Energy bounds for the spin-½ XX–Ising chain with bonds from the substitution A → AB, B → BBA

An infinite chain has spins Sₙ of length ½ (ħ = 1). A bond of type A adds 0.25 (SˣₙSˣₙ₊₁ + SʸₙSʸₙ₊₁) to H, and one of type B adds SᶻₙSᶻₙ₊₁. The letters are those of the infinite word that A → AB, B → BBA generates. Bound the ground-state energy per site, e.

Bounds are rounded outwards (lower ones down, upper ones up). Gaps come from the printed bounds.

The word begins ABBBABBABBAABBBABBAABBBA. The letter counts transform by [[1, 1], [1, 2]], with leading eigenvalue (3 + √5)/2, so A and B have frequencies (3 − √5)/2 and (−1 + √5)/2. Counting longer words in the substituted ones gives theirs likewise. Share each term equally among the windows of three spins that hold it. H is the sum of the windows' operators, so e is at least the mean of their lowest levels.

bonds | frequency | operator | lowest level
AA | (5 − 2√5)/5 | 0.125 (Sˣ₁Sˣ₂ + Sʸ₁Sʸ₂) + 0.125 (Sˣ₂Sˣ₃ + Sʸ₂Sʸ₃) | −√2/16 ≈ −0.08839
AB | (5 − √5)/10 | 0.125 (Sˣ₁Sˣ₂ + Sʸ₁Sʸ₂) + 0.5 Sᶻ₂Sᶻ₃ | −√5/16 ≈ −0.13975
BA | (5 − √5)/10 | 0.5 Sᶻ₁Sᶻ₂ + 0.125 (Sˣ₂Sˣ₃ + Sʸ₂Sʸ₃) | −√5/16 ≈ −0.13975
BB | (−5 + 3√5)/5 | 0.5 Sᶻ₁Sᶻ₂ + 0.5 Sᶻ₂Sᶻ₃ | −0.25

So e ≥ −0.1720.

On four spins equal shares give −0.1712. Shares may depend on the word, if they still add up along the chain. These optimized and rounded ones do better:

bonds | frequency | operator | lowest level
AAB | (5 − 2√5)/5 | 0.02 (Sˣ₁Sˣ₂ + Sʸ₁Sʸ₂) + 0.16 (Sˣ₂Sˣ₃ + Sʸ₂Sʸ₃) + 0.36 Sᶻ₃Sᶻ₄ | −0.1231
ABA | (25 − 11√5)/10 | 0.08 (Sˣ₁Sˣ₂ + Sʸ₁Sʸ₂) + 0.28 Sᶻ₂Sᶻ₃ + 0.09 (Sˣ₃Sˣ₄ + Sʸ₃Sʸ₄) | −√485/200 ≈ −0.1101
ABB | −2 + √5 | 0.08 (Sˣ₁Sˣ₂ + Sʸ₁Sʸ₂) + 0.64 Sᶻ₂Sᶻ₃ | −√17/25 ≈ −0.1649
BAA | (5 − 2√5)/5 | 0.36 Sᶻ₁Sᶻ₂ + 0.14 (Sˣ₂Sˣ₃ + Sʸ₂Sʸ₃) + 0.01 (Sˣ₃Sˣ₄ + Sʸ₃Sʸ₄) | −0.1149
BAB | (−5 + 3√5)/10 | 0.36 Sᶻ₁Sᶻ₂ + 0.08 (Sˣ₂Sˣ₃ + Sʸ₂Sʸ₃) + 0.36 Sᶻ₃Sᶻ₄ | −√85/50 ≈ −0.1844
BBA | −2 + √5 | 0.64 Sᶻ₂Sᶻ₃ + 0.09 (Sˣ₃Sˣ₄ + Sʸ₃Sʸ₄) | −√1105/200 ≈ −0.1662
BBB | (5 − 2√5)/5 | Sᶻ₂Sᶻ₃ | −0.25

So e ≥ −0.1657.

On five spins equal shares give −0.1688. These optimized and rounded ones do better:

bonds | frequency | operator | lowest level
AABA | (25 − 11√5)/10 | 0.05 (Sˣ₂Sˣ₃ + Sʸ₂Sʸ₃) + 0.1 Sᶻ₃Sᶻ₄ | −√2/40 ≈ −0.0354
AABB | (−15 + 7√5)/10 | 0.25 (Sˣ₂Sˣ₃ + Sʸ₂Sʸ₃) + Sᶻ₃Sᶻ₄ | −√5/8 ≈ −0.2795
ABAB | (25 − 11√5)/10 | 0.2 (Sˣ₁Sˣ₂ + Sʸ₁Sʸ₂) + 0.9 Sᶻ₂Sᶻ₃ + 0.25 (Sˣ₃Sˣ₄ + Sʸ₃Sʸ₄) + Sᶻ₄Sᶻ₅ | −0.5142
ABBA | (−15 + 7√5)/5 | 0 | 0
ABBB | (5 − 2√5)/5 | 0.5 Sᶻ₃Sᶻ₄ | −0.125
BAAB | (5 − 2√5)/5 | 0.5 Sᶻ₁Sᶻ₂ + 0.15 (Sˣ₂Sˣ₃ + Sʸ₂Sʸ₃) | −√34/40 ≈ −0.1458
BABB | (−5 + 3√5)/10 | 0 | 0
BBAA | (5 − 2√5)/5 | 0.5 Sᶻ₂Sᶻ₃ + 0.1 (Sˣ₃Sˣ₄ + Sʸ₃Sʸ₄) | −√29/40 ≈ −0.1346
BBAB | (−15 + 7√5)/5 | Sᶻ₂Sᶻ₃ + 0.25 (Sˣ₃Sˣ₄ + Sʸ₃Sʸ₄) + Sᶻ₄Sᶻ₅ | −√17/8 ≈ −0.5154
BBBA | (5 − 2√5)/5 | 0.5 Sᶻ₂Sᶻ₃ | −0.125

So e ≥ −0.1637.

From above, cut the chain into blocks in symmetrized ground states, so that cut bonds average to zero. For example, open blocks have ground energies −0.125 for A, −0.250 for B, −0.388 for AAB, −0.354 for ABA, −0.530 for ABB, −0.515 for BAB and −0.750 for BBB. Optimized cuts give e ≤ −0.106 for blocks of up to 2 spins, −0.1571 for 4, −0.1592 for 6, −0.1606 for 8, −0.1610 for 10, −0.1614 for 12 and −0.1617 for 14. With up to six, the main blocks are BBAAB (24% of the spins), BBB (22%) and BBABB (21%). After 7 substitutions A and B become blocks of 610 and 987 spins that tile the chain with the frequencies of A and B. On them, matrix-product states of bond dimension 16 have energies of at most −99.35443 and −161.00687, so the mean energy over the mean length gives e ≤ −0.163058.

In the optimized lower bounds below, each window may pass to the next any operator on their common spins, which can beat the shares printed above. A gap is the distance to −0.163058, as a fraction of |e| ≈ 0.163058.

spins | words | equal shares | gap | optimized | gap | time
3 | 4 | −0.1720 | 5.5% | −0.1720 | 5.5% | 0.1 s
4 | 7 | −0.1712 | 5.0% | −0.1655 | 1.5% | 0.5 s
5 | 10 | −0.1688 | 3.5% | −0.163148 | 0.055% | 1 s
6 | 14 | −0.1679 | 3.0% | −0.163148 | 0.055% | 3 s

Hence −0.163148 ≤ e ≤ −0.163058. The lower bound comes from the optimized windows of five spins in this table, by a separate certificate that is not printed.